Laser alignment of dibromoalumane at 20 GW/cm²

Treat dibromoalumane (SMILES [Br][AlH][Br]) as a rigid rotor with polarizabilities 13.05, 10.1 and 8.33 Å³ along its principal axes of inertia a, b and c (B3LYP/def2-TZVPPD), in a linearly polarized, nonresonant laser. With no angular momentum about the polarization, a state is a function of the polarization's direction n = (x, y, z) in that frame. In GHz, with L = −i n×∇ on the unit sphere, rounded rotational constants, a coupling of 0.3163 per Å³·GW/cm² and an isotropic shift dropped,

H = 13.8 L_x² + 0.849 L_y² + 0.8 L_z² − 29.9x² − 11.2y².

Ignoring nuclear spin, bound the ground level E, the distance δ to the lowest level that is odd under n → −n, and the alignment ⟨x²⟩. All claims are about this model, not about experiment.

Bounds, including derived ones, are rounded outwards (lower ones down, upper ones up). Percentages come from the printed numbers.

Write X = x², Y = y² and Z = z², so that X + Y + Z = 1. Since ‖(iL_x − w·yz)ψ‖² ≥ 0, L_x² ≥ w(Z − Y) − w²YZ for any real w, and cyclically for the other axes. The choices w = (−0.29, 4.97, −4.7) give

13.8 L_x² ≥ −4.002(Z − Y) − 1.16058YZ,
0.849 L_y² ≥ 4.21953(X − Z) − 20.9710641ZX,
0.8 L_z² ≥ −3.76(Y − X) − 17.672XY,

so H ≥ U ≈ −21.9205X − 10.958Y − 8.2215Z − 1.1606YZ − 20.9711ZX − 17.672XY. A quadratic on a triangle is lowest at a corner, or at a stationary point of an edge or of the inside. The corners give −21.9205, −10.9580 and −8.2215, and the stationary points −22.5509 at (0.827, 0, 0.173), −22.5573 at (0.81, 0.19, 0) and −22.5629 at (0.814, 0.114, 0.071). Hence E ≥ −22.563, where the potential alone gives −29.9.

The table shows what each square is worth, with the other w's optimized again. If the w's add to zero, U is the local energy of the exponential of a quadratic form, as in Barta's method. Slack is the distance to the best upper bound below, −21.837999060, relative to the zero-point energy 8.06.

choice | bound | slack
all three free | −22.563 | 9.0%
sum zero: (−0.29, 5, −4.71) | −22.566 | 9.0%
without 13.8 L_x² | −22.628 | 9.8%
without 0.849 L_y² | −24.65 | 35%
without 0.8 L_z² | −24.47 | 33%

Here the third free parameter gains almost nothing over Barta's form.

From above, |x|⁴ has ⟨x²⟩ = 9/11 and energy 1.649·16/7 − 29.9·9/11 − 11.2/11, so E ≤ −21.712, too high by 1.6% of the zero-point energy. To converge, keep the spherical harmonics of one parity up to degree J (Ritz's upper bound), and among the rest replace the potential by −29.9. That lowers H and leaves only degree J + 2 coupled, while higher degrees lie above 0.8(J + 4)(J + 5) − 29.9.

J (even, odd) | E | odd level | δ | time
0, 1 | [−29, −13] | [−25.7, −18.5] | [−13, 11] | 8 ms
2, 3 | [−23.1, −20.7] | [−22.03, −21.55] | [−1.4, 1.6] | 10 ms
4, 5 | [−21.862, −21.786] | [−21.8279, −21.8179] | [−0.042, 0.045] | 10 ms
6, 7 | [−21.8382, −21.8371] | [−21.825468, −21.825377] | [0.0116, 0.0129] | 20 ms
8, 9 | [−21.8379999, −21.8379935] | [−21.82545331, −21.82545292] | [0.0125401, 0.0125470] | 20 ms
10, 11 | [−21.837999081, −21.837999060] | [−21.825453266, −21.825453262] | [0.0125457, 0.0125459] | 40 ms

This passes the three squares at J = 4. Without the laser δ would be 1.649, so it is now 0.0076 of that. E is concave in the coefficient 29.9 of −x², with slope −⟨x²⟩. It is at least −21.59437 at 29.6 and −22.08202 at 30.2, and at most −21.83799 midway. So (−21.59437 + 21.83799)/0.3 ≤ ⟨x²⟩ ≤ (−21.83799 + 22.08202)/0.3, and the a axis of dibromoalumane has 0.8120 ≤ ⟨x²⟩ ≤ 0.8135. The last Ritz state has means (0.813, 0.096, 0.091) for (X, Y, Z), uncertified.

Gaps and ratios use the printed bounds unless stated. Intermediate decimals and uncertified values are each rounded from full precision.